The transverse-field Ising model on a gyroelongated hexagonal pyramid, at Γ = 4

With Pauli matrices on 13 sites, H = C − Γ Σ Xᵢ and C = Σ J ZᵢZⱼ over 30 bonds:
J = 1 on the path 1–2–…–12, 1–6, 1–7, 1–8, 1–13, 2–8, 2–9, 2–13, 3–9, 3–10, 3–13, 4–10, 4–11, 4–13, 5–11, 5–12, 5–13, 6–12, 6–13, 7–12
Bound the lowest energy E₀.

Bounds are rounded outwards (lower ones down, upper ones up), and the values g(b) are rounded down before they are summed. Errors come from the printed bounds.

C is least, −12, in 8 configurations, such as {1,3,5,7,9,11} down, which frustrates 1–7, 2–8, 2–13, 3–9, 4–10, 4–13, 5–11, 6–12, 6–13. So −12 − 13×4 = −64 ≤ E₀ ≤ −52, the energy with every X = 1. Give each site half of its bonds' energy, of size at most ½Σ|J|. Xᵢ anticommutes with that, so E₀ ≥ −6×√(4² + 2²) − 6×√(4² + 2.5²) − √(4² + 3²) ≥ −60.135. That ignores frustration. Sharing out only 0.75C, and bounding the rest by C's minimum, E₀ ≥ −0.25×12 − 6×√(4² + 1.5²) − 6×√(4² + 1.875²) − √(4² + 2.25²) ≥ −59.728.

No off-diagonal element is positive, so E₀ ≥ min Hψ/ψ over configurations, for any ψ > 0 (Barta). Take ψ = r^(C/2) with r = 0.8996. If flipping site i raises C by 2bᵢ, then Hψ/ψ = Σ g(bᵢ) with g(b) = −b/2 − 4×0.8996ᵇ, which is at least −5.121 at b = 6, −4.857 at 5, −4.62 at 4, −4.413 at 3, −4.238 at 2, −4.099 at 1, −4 at 0, −3.947 at −1, −3.943 at −2, −3.995 at −3, −4.108 at −4, −4.29 at −5, −4.547 at −6. The worst configuration at 7 of the 19 values of C:
C | configurations | down spins of the worst | Hψ/ψ
−12 | 8 | {1,3,5,7,9,11} | 3g(3) + 6g(2) + 3g(1) + g(0) ≥ −54.964
−10 | 150 | {2,3,5,6,7,8,10,11} | 2g(4) + 2g(3) + g(2) + 4g(1) + 4g(0) ≥ −54.7
−8 | 516 | {1,3,5,7,9} | g(5) + 2g(3) + 3g(2) + 2g(1) + 3g(0) + g(−1) + g(−2) ≥ −54.485
0 | 1148 | {1,7,9,11} | 2g(4) + g(3) + 2g(2) + 2g(0) + 2g(−1) + 3g(−3) + g(−4) ≥ −54.116
6 | 534 | {7,9,11} | 3g(4) + 3g(0) + 6g(−3) + g(−6) ≥ −54.377
12 | 156 | {2,7} | g(5) + g(4) + g(0) + g(−1) + 2g(−2) + 2g(−3) + 3g(−4) + 2g(−5) ≥ −54.204
30 | 2 | {} | 6g(−4) + 6g(−5) + g(−6) ≥ −54.935
The other 12 values of C give at least −54.685, so Barta's bound is E₀ ≥ −54.964.

The eigenvector certifies −53.56324 ≤ E₀ ≤ −53.56323. It has mean X ≈ 0.97, and weight ≈ 0.0036 on the 8 minima of C. Optimized Barta and Rayleigh bounds, with sizes counted after symmetry, and errors from that upper end relative to the 1.56323 that it gains below −52:
  log ψ ∝ C (1 parameter): −54.950 (89%) and −53.551 (0.78%)
  a weight per bond (4 parameters): −54.723 (74%) and −53.552 (0.72%)
  + ZᵢZⱼ at distance 2 (9 parameters): −53.773 (13%) and −53.56288 (0.022%)
  + all ZᵢZⱼ (11 parameters, 0.1 s): −53.681 (7.5%) and −53.56313 (<0.01%)
  + any function of each bᵢ (20 parameters, 0.2 s): −53.589 (1.6%) and −53.56322 (<0.01%)
Minimizing ⟨H⟩ subject only to ⟨O†O⟩ ≥ 0 needs no enumeration. It gives −53.594 (2.0%; 36 moments) with O spanned by 1 and single Paulis, −53.594 (2.0%; 99 moments) with bond ZZ too and −53.56388 (0.042%; 779 moments, 2 s) with all bond strings.

The two simple lower bounds at other fields, each retuned, with wC shared out among the sites and the rest bounded by C's minimum:
Γ | w | anticommutation ≥ | r | Barta ≥ | E₀ ≤
0.25 | 0.05 | −14.99 | 0.58 | −13.34 | −12.46
1 | 0.2 | −23.94 | 0.75 | −19.90 | −17.42
3 | 0.55 | −47.80 | 0.8746 | −42.67 | −40.98
10 | 1 | −133.48 | 0.9544 | −131.37 | −130.69